Hydrogen at the focus of a hard spheroid

Let r₁ and r₂ be the distances from z = −0.25 and z = 0.25 on the axis. An electron is kept to r₁ + r₂ < 0.75, with ψ = 0 on the boundary and H = −½∇² − 1/r₂, in atomic units. Enclose E, the lowest level with L_z = 0, in the 3D continuum.

Bounds are rounded outwards (lower ones down, upper ones up), as are the least and greatest ratios before they are added. Gaps come from the printed numbers.

Removing the wall gives E ≥ −1/2. The ball of radius 0.125 about the nucleus fits inside, so a local-energy bound in it gives E ≤ 296.3. The ball of radius 0.625 contains the cavity, so a local-energy bound in it gives E ≥ 8.6151.

With ξ, η = (r₁ ± r₂)/0.5 and ψ = f(ξ)g(η), 2r₁r₂(H − ε)ψ/ψ = α(ξ) + β(η), where
  αf = (1 − ξ²)f″ − 2ξf′ − (0.125εξ² + ½ξ)f,
  βg = (η² − 1)g″ + 2ηg′ + (0.125εη² − ½η)g.
For positive f and g that vanish at the wall, min α + min β ≥ 0 proves E ≥ ε, and max α + max β ≤ 0 proves E ≤ ε, since (H − ε)ψ/ψ then has one sign (Barta). Put ξ = 1 + ½t in f and η = 1 − 2t in g, with derivatives in t from now on. When a quotient's numerator and denominator are expanded in t^j(1 − t)^(n − j), it is a weighted mean of the ratios of their coefficients.

At ε = 45:
  αf = −(4t + t²)f″ − (4 + 2t)f′ − (6.125 + 5.875t + 1.40625t²)f, and a finite α needs f″(1) = −(6/5)f′(1),
  f = (1 − t)(15 − 4t − t²) = 15 − 19t + 3t² + t³,
  α = (−15.875 + 2.375t + 20.53125t² + 11.5t³ + 1.40625t⁴)/(15 − 4t − t²),
  with ratios −15.875/15 ≈ −1.058, −61.125/56 ≈ −1.092, −67.59375/77 ≈ −0.878, −3.8125/46 ≈ −0.083, 19.9375/10 ≈ 1.994.
  βg = −(t − t²)g″ − (1 − 2t)g′ + (5.125 − 21.5t + 22.5t²)g,
  g = 1 + 4t − 6t³ − t⁴ + 4t⁵ − t⁶,
  β = (1.125 + 7t − 9.5t² + 3.25t³ + 3.875t⁴ + 63t⁵ − 155.625t⁶ + 111.5t⁷ − 22.5t⁸)/(1 + 4t − 6t³ − t⁴ + 4t⁵ − t⁶),
  with ratios 1.125/1 ≈ 1.125, 16/12 ≈ 1.333, 71/56 ≈ 1.268, 156.25/134 ≈ 1.166, 201.375/179 ≈ 1.125, 229/136 ≈ 1.684, 125.125/57 ≈ 2.195, 22/12 ≈ 1.833, 2.125/1 ≈ 2.125.
Since −1.10 + 1.12 > 0, E ≥ 45.

At ε = 54:
  αf = −(4t + t²)f″ − (4 + 2t)f′ − (7.25 + 7t + 1.6875t²)f,
  f = (1 − t)(31 − 10t − t²) = 31 − 41t + 9t² + t³,
  α = (−60.75 − 42.5t + 36.9375t² + 23.875t³ + 1.6875t⁴)/(31 − 10t − t²),
  with ratios −60.75/31 ≈ −1.960, −285.5/114 ≈ −2.504, −455.0625/155 ≈ −2.936, −272.75/92 ≈ −2.965, −40.75/20 ≈ −2.038.
  βg = −(t − t²)g″ − (1 − 2t)g′ + (6.25 − 26t + 27t²)g,
  g = 3 + 13t + 2t² − 28t³ − 6t⁴ + 29t⁵ − 11t⁶,
  β = (5.75 + 21.25t + 19.5t² − 116t³ − 100.5t⁴ + 847.25t⁵ − 1446.75t⁶ + 1069t⁷ − 297t⁸)/(3 + 13t + 2t² − 28t³ − 6t⁴ + 29t⁵ − 11t⁶),
  with ratios 5.75/3 ≈ 1.917, 67.25/37 ≈ 1.818, 329.25/177 ≈ 1.860, 769.25/425 ≈ 1.810, 758.25/549 ≈ 1.381, 741/388 ≈ 1.910, 231.75/147 ≈ 1.577, 47/28 ≈ 1.679, 2.5/2 ≈ 1.250.
Since −1.95 + 1.92 < 0, E ≤ 54.

Polynomials fitted to flatten α and β do better, and are checked exactly. Numerical solutions guide the fits and each ε. The ranges are taken at ε ≈ E, and gaps are relative to the rise 49.8 above the free level.
degree | range of α | range of β | lower | upper | relative gap | seconds
2 | 1.2 | 1.7 | 37 | 77 | 0.80 | 0.2
3 | 0.65 | 1.3 | 42 | 63 | 0.42 | 0.2
4 | 0.0086 | 0.18 | 48.5 | 50.2 | 0.034 | 0.2
6 | 1.3e-5 | 0.0084 | 49.247 | 49.314 | 0.0013 | 0.1
8 | 2.3e-8 | 2.2e-4 | 49.2797 | 49.2815 | 3.6e-5 | 0.2
11 | 1.1e-11 | 1.1e-6 | 49.2806037 | 49.2806124 | 1.7e-7 | 0.2
15 | 7.6e-15 | 7.7e-11 | 49.28060802540 | 49.28060802602 | 1.2e-11 | 0.2
α and β approach the separation constants −1.591 and 1.591 (uncertified).

Varying the wall's ξ:
wall's ξ | lower | upper
1.35 | 73.60674 | 73.60675
1.5 | 49.28060 | 49.28061
1.7 | 32.65460 | 32.65461
1.9 | 23.35602 | 23.35603